Stability against breakup of charges (−3, +2, +3, −2) of masses (10, 5, 2, 1) in a plane

Four point charges move in a continuous plane, with H = Σ pᵢ²/2mᵢ + Σᵢ<ⱼ qᵢqⱼ/rᵢⱼ and ħ = 1. Particles 1 to 4 have charges −3, +2, +3, −2 and masses 10, 5, 2, 1. E is the bottom of the spectrum, at zero total momentum. Labels such as 12 name groups of particles. Is there a bound state, and by how much?

All bounds are rounded outwards (lower ones down, upper ones up), with T and the required −V rounded up. Percentages come from the printed numbers and, except the first trial function's, are rounded down.

By the HVZ theorem the continuum starts at the lowest breakup into two fragments. A trial energy proves binding only against lower bounds on those. A fragment with no attraction counts as 0, and a pair with attraction −g/r and ν = 1/mᵢ + 1/mⱼ has −2g²/ν. Triples are bounded below by a verified local energy (Barta) or by their pairs. Upper bounds come from Gaussians or from their own breakups. Rounded outwards:
12: g = 6, ν = 0.3, energy −240
13: g = 9, ν = 0.6, energy −270
24: g = 4, ν = 1.2, energy [−26.67, −26.66]
34: g = 6, ν = 1.5, energy −48
123: [−317.36, −315.49], at least 16% below its pair 13
124: [−240.41, −240.00], not shown to be below its pair 12
134: [−270.45, −270.00], not shown to be below its pair 13
234: [−48.09, −48.00], not shown to be below its pair 34

The breakups are:
fragments | their charges | energy
123 + 4 | +2, −2 | [−317.36, −315.49]
13 + 24 | 0, 0 | [−296.67, −296.66]
12 + 34 | −1, +1 | −288
134 + 2 | −2, +2 | [−270.45, −270.00]
124 + 3 | −3, +3 | [−240.41, −240.00]
234 + 1 | +3, −3 | [−48.09, −48.00]
14 + 23 | −5, +5 | 0
The lowest is 123 + 4. If the lowest breakup has oppositely charged fragments, their 1/r tail binds them. So it's enough to get below the breakups whose fragments aren't oppositely charged, which lie at or above −296.67 (13 + 24). The fragments 123 + 4 already do, so the system is bound whatever a trial function gives.

A first trial function is exp(−Σ aᵢⱼrᵢⱼ²), with a₁₂ = 590, a₁₃ = 61, a₂₄ = 6.1, a₃₄ = 10 and the rest zero. Its kinetic energy is Σaν ≈ (590 × 0.3 + 61 × 0.6 + 6.1 × 1.2 + 10 × 1.5) ≈ 236. Each ⟨1/r⟩ is √(2π/Ω), where Ω is the pair's resistance in a network of conductances aᵢⱼ: Ω₁₂ = 0.001685, Ω₁₃ = 0.01544, Ω₁₄ = 0.06836, Ω₂₃ = 0.01693, Ω₂₄ = 0.06864, Ω₃₄ = 0.06454. The potential energy is −6 × 61.06 − 9 × 20.17 + 6 × 9.587 + 6 × 19.26 − 4 × 9.568 − 6 × 9.867 ≈ −472. The total, about −236, is 26% short of −317.36.

Sums of such Gaussians, with every aᵢⱼ locally optimized as a random search adds terms, under a growing cap on their widths, give in ball arithmetic the upper bounds U. Margins are relative, and rounded down.
Gaussians | U | margin below −317.36 | below −315.49 (no proof) | seconds
1 | −236 | −25.7% | −25.2% | 0.02
3 | −304 | −4.21% | −3.65% | 0.06
8 | −332 | 4.61% | 5.23% | 0.3
20 | −341.36 | 7.56% | 8.19% | 0.9
60 | −344.04 | 8.40% | 9.04% | 2.7
200 | −344.36 | 8.50% | 9.15% | 12

U first passes −317.36 with eight Gaussians. The system is bound, by at least 27.0. A separate splitting of H into triples gives E ≥ −363.5, so the binding energy is at most 48.1.

In the last trial state (⟨1/r⟩ is rounded so as to raise the energy, and ⟨r⟩ is uncertified):
pairs | qᵢqⱼ | ⟨1/r⟩ | ⟨r⟩ | ⟨r⟩ of the pair alone
12 | −6 | 63.882 | 0.0355 | 0.0250
13 | −9 | 43.567 | 0.0513 | 0.0333
14 | +6 | 11.373 | 0.150 | –
23 | +6 | 24.306 | 0.0674 | –
24 | −4 | 12.194 | 0.150 | 0.150
34 | −6 | 13.102 | 0.148 | 0.125
Its potential energy is thus V ≤ −688.70, and its kinetic energy is found to be T ≤ 791.29/m₁ + 543.32/m₂ + 263.52/m₃ + 24.817/m₄. For other masses the same state, best dilated, gives E ≤ −V²/(4T). That proves binding if it's below each breakup whose fragments don't have opposite charges, since a 1/r tail binds any that do. For example:
change | T | E ≤ | those breakups ≥ | verdict
m₁ × 0.8 | 364.16 | −325.6 | −285.9 (13 + 24) | bound
m₁ × 1.25 | 328.55 | −360.9 | −306.0 (13 + 24) | bound
m₂ × 0.8 | 371.54 | −319.1 | −295.6 (13 + 24) | bound
m₂ × 1.25 | 322.64 | −367.5 | −297.6 (13 + 24) | bound
m₃ × 0.8 | 377.31 | −314.2 | −250.2 (13 + 24) | bound
m₃ × 1.25 | 318.02 | −372.8 | −350.7 (13 + 24) | bound
m₄ × 0.8 | 350.58 | −338.2 | −292.1 (13 + 24) | bound
m₄ × 1.25 | 339.41 | −349.3 | −302.0 (13 + 24) | bound
At the original masses it's enough that −V ≥ 661.18 > √(4 × 344.37 × 317.36). The repulsions add up to at most 214.1 and can only raise thresholds, so they could all be 12% stronger.